Boundary terms in a cluster bound for the site-dependent Hubbard model on a chain with pentagons and three sites per cell at n = 5/3

Spin-½ electrons move on an infinite one-dimensional lattice with sites A, B and C in each cell. Each cell's bonds, with the far end's cell offset in brackets, are of three types:
  α: A–C
  β: B–C, B–A(1)
  γ: A–C(1)
Coordination numbers are 3 for A and C, and 2 for B.

  H = −Σ_bonds t T_ij + Σ_sites U d_i,

with T_ij = Σ_σ (c†_iσ c_jσ + h.c.), n_i = n_i↑ + n_i↓ and d_i = n_i↑ n_i↓. Here t = 1; U = −4 on A and C; U = 2 on B. There are n = 5/3 electrons per site, or 5 per cell, and e is the ground-state energy per site.

Take the cluster A0 B0 A1 B1 C1, with sites numbered 1 to 5 in that order. Sites are named by position, so B1 is site B of cell 1. Which equalities between the means of equivalent operators raise its lower bound on e most, once the weights of H's own terms are optimized?

Bounds are rounded outwards (lower ones down, upper ones up). Gaps and percentages come from the printed numbers.

Averaging a ground state over the lattice's symmetries keeps its energy and gives equivalent terms equal means. The equivalent sites are A ~ C. So if a cluster operator h has the same total coefficient, for each type of term, as one cell of H − μ Σ n_i, then 3e − 5μ = ⟨h⟩, which is at least the lowest level λ of h over all sectors of particle number and Sᶻ. Each bound has its own best μ, and a cluster's means refer to a mixture of the lowest states of h with the right density. The cluster has the bonds α 35, β 23 45, γ 15. Equal weights give
  h = −(T_15 + T_23 + T_35 + T_45) − (8/3)(d_1 + d_3 + d_5) + (d_2 + d_4) − μ[(2/3)(n_1 + n_3 + n_5) + 0.5(n_2 + n_4)],
and e ≥ −2.84220 at μ ≈ 2.44. The largest sector has 100 states. Some of the means that should agree are (uncertified)
  d_1 0.996, d_3 0.931, d_5 0.924;
  T_23 0.487, T_45 0.511;
  n_1 1.996, n_3 1.930, n_5 1.923.
The optimized weights, at μ = 2.297, round to
  h = −T_35 − 0.934 T_23 − 1.066 T_45 − T_15 − 0.378 d_1 − 3.292 d_3 − 4.33 d_5 + 0.858 d_2 + 1.142 d_4 − 0.562 n_1 − 1.75 n_3 − 2.282 n_5 − 1.034 n_2 − 1.263 n_4.
With 0, 1, 2, … electrons the lowest levels are about 0.00, −3.69, −10.04, −12.49, −16.88, −17.95, −18.72, −19.32, −19.878, −19.878, −19.78. The proved minimum gives e ≥ [−19.87841 + 2.297 × 5]/3 ≥ −2.79781. A separate certificate, not shown, has less rounded coefficients, and its own minimum over all particle numbers gives −2.79774.

Upper bounds come from trial states. Uncorrelated sites, filled at random so as to minimize just the on-site terms, have energy −8/3. A Hartree–Fock state (local spins up to 0.47, a net spin of 0.17 per site) gives e ≤ −2.77697. Matrix-product states of bond dimension 16, 40 and 100 give e ≤ −2.77747, −2.77770 and −2.77774. A gap is the distance from a lower bound to −2.77774, relative to the energy −8/3 + 2.77774 ≈ 0.11107 gained over the uncorrelated sites.

If operators F and G are equivalent in the lattice, a multiple of F − G may be added to h, and the best one forces ⟨F⟩ = ⟨G⟩. We write X_ij = Σ_σ (c†_iσ c_jσ + h.c.) n_i,−σ and Y_ij = Σ_σ (c†_iσ c_jσ + h.c.)(n_i,−σ − n_j,−σ)². For the five types of operator whose means disagree most, among simple ones on up to three orbitals, imposing just the most violated relation gives
  n_5 T_12 − n_1 T_25, with mean 0.606: e ≥ −2.79420;
  T_12 − T_25, with mean 0.310: e ≥ −2.79420;
  d_5 T_12 − d_1 T_25, with mean 0.296: e ≥ −2.79422;
  X_12 − X_52, with mean 0.292: e ≥ −2.79423;
  X_21 − X_25, with mean 0.258: e ≥ −2.79473.
Each step below makes such trials and keeps the best, reoptimizing all coefficients. An arrow is a translation, and ~ another symmetry.
step | F | G | their sites | ⟨F⟩, ⟨G⟩ before | both after | lower bound | its rise as a share of the starting gap
1 | n_5 T_12 | n_1 T_25 | C1 A0 B0 ~ A0 B0 C1 | 0.323, −0.283 | −0.127 | −2.79420 | 18%
2 | Y_12 | Y_25 | A0 B0 ~ B0 C1 | 0.002, −0.013 | −0.005 | −2.79408 | 0.6%
3 | X_24 | X_42 | B0 B1 ~ B1 B0 | 0.043, 0.019 | 0.018 | −2.79401 | 0.4%

Optimizing the weights of H's terms imposes 7 relations and gives −2.79774. Whole families, with S_i the spin at i, P_ij = c†_i↑ c†_i↓ c_j↓ c_j↑ + h.c., S_ij = ½ c†_i σ c_j + h.c. (σ being the Pauli matrices) and R_kij = c†_k↑ c†_k↓ (c_i↓ c_j↑ + c_j↓ c_i↑) + h.c., add to that:
family | more relations | lower bound | share of that gap closed
+ X_ij | 9 | −2.79417 | 18%
+ d_k T_ij | 7 | −2.79418 | 18%
+ n_k T_ij | 7 | −2.79419 | 18%
+ T_ij | 2 | −2.79420 | 18%
+ Y_ij | 3 | −2.79557 | 11%
+ S_k·S_ij | 7 | −2.79694 | 4.0%
+ R_kij | 7 | −2.79727 | 2.4%
+ n_i n_j | 3 | −2.79771 | 0.2%
+ S_i·S_j | 3 | −2.79771 | 0.2%
+ n_i d_j | 9 | −2.79771 | 0.2%
+ d_i d_j | 3 | −2.79771 | 0.2%
+ n_k S_i·S_j | 7 | −2.79771 | 0.2%
+ d_k S_i·S_j | 7 | −2.79771 | 0.2%
+ the families on up to two orbitals together | 35 | −2.79401 | 19%
+ the families on up to three orbitals together | 79 | −2.79401 | 19%
The first eight families' largest mismatches at the optimized weights are X_12 0.156 against X_52 −0.136; d_5 T_12 0.158 against d_1 T_25 −0.138; n_5 T_12 0.323 against n_1 T_25 −0.283; T_12 0.165 against T_25 −0.145; Y_12 0.035 against Y_34 −0.036; S_5·S_12 0.005 against S_1·S_25 −0.005; R_125 0.009 against R_512 −0.009; n_2 n_5 2.111 against n_1 n_2 2.110.
The families P_ij and n_k n_i n_j, with five relations in all, gain next to nothing alone and have no row. The last row took 0.1 s from a warm start, and the three chosen relations reach 100% of its gain over their starting point.

The gap 0.01627 of the best bound splits among the terms of H by the difference of their uncertified means:
term | coefficient per site | mean in the bound | in the best trial state | part of the gap
d_i on A and C | −8/3 | 0.96530 | 0.97227 | −0.01859
d_i on B | 2/3 | 0.06957 | 0.05625 | −0.00888
T_ij on α bonds | −1/3 | 0.01999 | 0.01548 | 0.00150
T_ij on β bonds | −2/3 | 0.35615 | 0.31659 | 0.02637
T_ij on γ bonds | −1/3 | 0.06643 | 0.01894 | 0.01583
These approximate parts add up to 0.01623.

Result: −2.79401 ≤ e ≤ −2.77774, a gap of 15%. The lower bound comes from step 3, by a separate certificate that is not shown.